O(6) quantum rotors on the chain

Each site of the infinite chain has a unit vector n with 6 components, whose squared angular momentum L² has levels l(l + 4). A site has 2 neighbours.
H = ½ Σ L_i² − 12 Σ_⟨ij⟩ n_i·n_j.
Bound the ground-state energy per site, e.

Bounds are rounded outwards (lower ones down, upper ones up). Gaps come from the printed bounds.

Write the coupling as −12n·γn, where the matrix γ has 1/2 on bonds. Then −1 ≤ γ ≤ 1, and dropping L² gives e ≥ −12. Next give each bond the share |γ_ij| of its ends' kinetic energy. Its ground state is rotation invariant, and there it is |γ_ij| times the pendulum L² − 24 cos θ, with cos θ = n_i·n_j, which is tridiagonal on the zonal harmonics C_l, since cos θ C_l = ((l + 4)C_(l+1) + l C_(l−1))/(2l + 4). Its off-diagonal entries are negative, so putting any positive numbers in place of the C_l bounds it by the least ratio of a row's value to its C_l. Successive ratios C_l/C_(l−1) = 0.444, 0.332, 0.255, 0.204, 0.214, 1, 1, … give at least −10.67. The shares add up to ½ per site, so e ≥ −5.335.

Completing a square gives L_i² ≥ div F_i − F_i² for any tangent field F_i. For a matrix B = b(γ), let F_i be the part of (Bn)_i tangent to the sphere, and s = n_i·(Bn)_i. Then L_i² ≥ 5(B_ii − s) + s² − (Bn)_i², and s² − 5s ≥ −25/4. What is left of H is a quadratic form in unit vectors, which its extreme eigenvalue bounds, so
e ≥ (5/2) tr b − 25/8 − ½ max(b² + 24γ),
with the trace taken per site and the maximum over −1 ≤ γ ≤ 1. Closed walks give tr γ² = 2/2² = 1/2, tr γ⁴ = 6/2⁴ and tr γ⁶ = 20/2⁶, while tr γ = tr γ³ = tr γ⁵ = 0.
b = 4.3 − 2.79γ has tr b = 4.3 and b² + 24γ = 18.49 + 0.006γ + 7.7841γ² ≤ 26.281, so e ≥ −5.516.
b = 4.91 − 2.85γ − 0.89γ² has tr b = 4.465 and b² + 24γ = 24.1081 − 3.987γ − 0.6173γ² + 5.073γ³ + 0.7921γ⁴ ≤ 25.369, so e ≥ −4.647.
b = 4.99 − 2.41γ − 1.02γ² − 0.61γ³ has tr b = 4.48 and b² + 24γ = 24.9001 − 0.0518γ − 4.3715γ² − 1.1714γ³ + 3.9806γ⁴ + 1.2444γ⁵ + 0.3721γ⁶ ≤ 24.903, so e ≥ −4.377.
The spherical model's b = √(24.127 − 24γ) has tr b ≥ 4.4389 by Gauss quadrature, so e ≥ −4.092.

From above, independent rotors with |ψ|² = exp(κ cos θ) have ⟨cos θ⟩ = m(κ) = I₃(κ)/I₂(κ) and energy (5/8)κm − 12m². At κ = 7.2, m = 0.6942 and e ≤ −2.659. Let h = 24γn. The Jastrow state |ψ|² = exp(½β Σ n·h) has, by parts, the energy ((5/8)β − ½)⟨n·h⟩. Take β = 0.31. Its bonds are independent, so ⟨n·h⟩ = 24m(3.72) ≥ 11.91, and e ≤ −3.647. If |ψ|² is the distribution of the directions of correlated Gaussian vectors, the bound is only −3.268.

The table collects the lower bounds, by the degree of b. Gaps to −3.647 are relative to the best trial state's |e|, 3.647.
method | e ≥ | gap | seconds
single bonds | −5.335 | 46% | –
degree 1 | −5.516 | 51% | 0.007
degree 2 | −4.647 | 27% | 0.007
degree 3 | −4.377 | 20% | 0.01
degree 5 | −4.198 | 15% | 0.01
degree 8 | −4.129 | 13% | 0.08
square root | −4.092 | 12% | 0.2
So −4.092 ≤ e ≤ −3.647. Second-order perturbation theory gives −(144)/30 ≈ −4.800, below the proved floor. Spin waves give −12 + 5/2 × 4.411 ≈ −0.97, above a trial state.

With N components, the coupling scaled as N(N − 1), and the better lower bound's gap relative to the size of the upper bound:
N | factor | e ≥ (bonds) | e ≥ (square root) | e ≤ | state | gap
2 | 1/15 | −0.390 | −0.356 | −0.257 | Jastrow | 39%
3 | 0.2 | −1.117 | −0.928 | −0.753 | Jastrow | 23%
5 | 2/3 | −3.59 | −2.80 | −2.44 | Jastrow | 15%
9 | 2.4 | −12.62 | −9.45 | −8.64 | Jastrow | 9.4%
16 | 8 | −41.49 | −30.46 | −28.50 | Jastrow | 6.9%
32 | 496/15 | −170.20 | −123.32 | −118.47 | Gaussian | 4.1%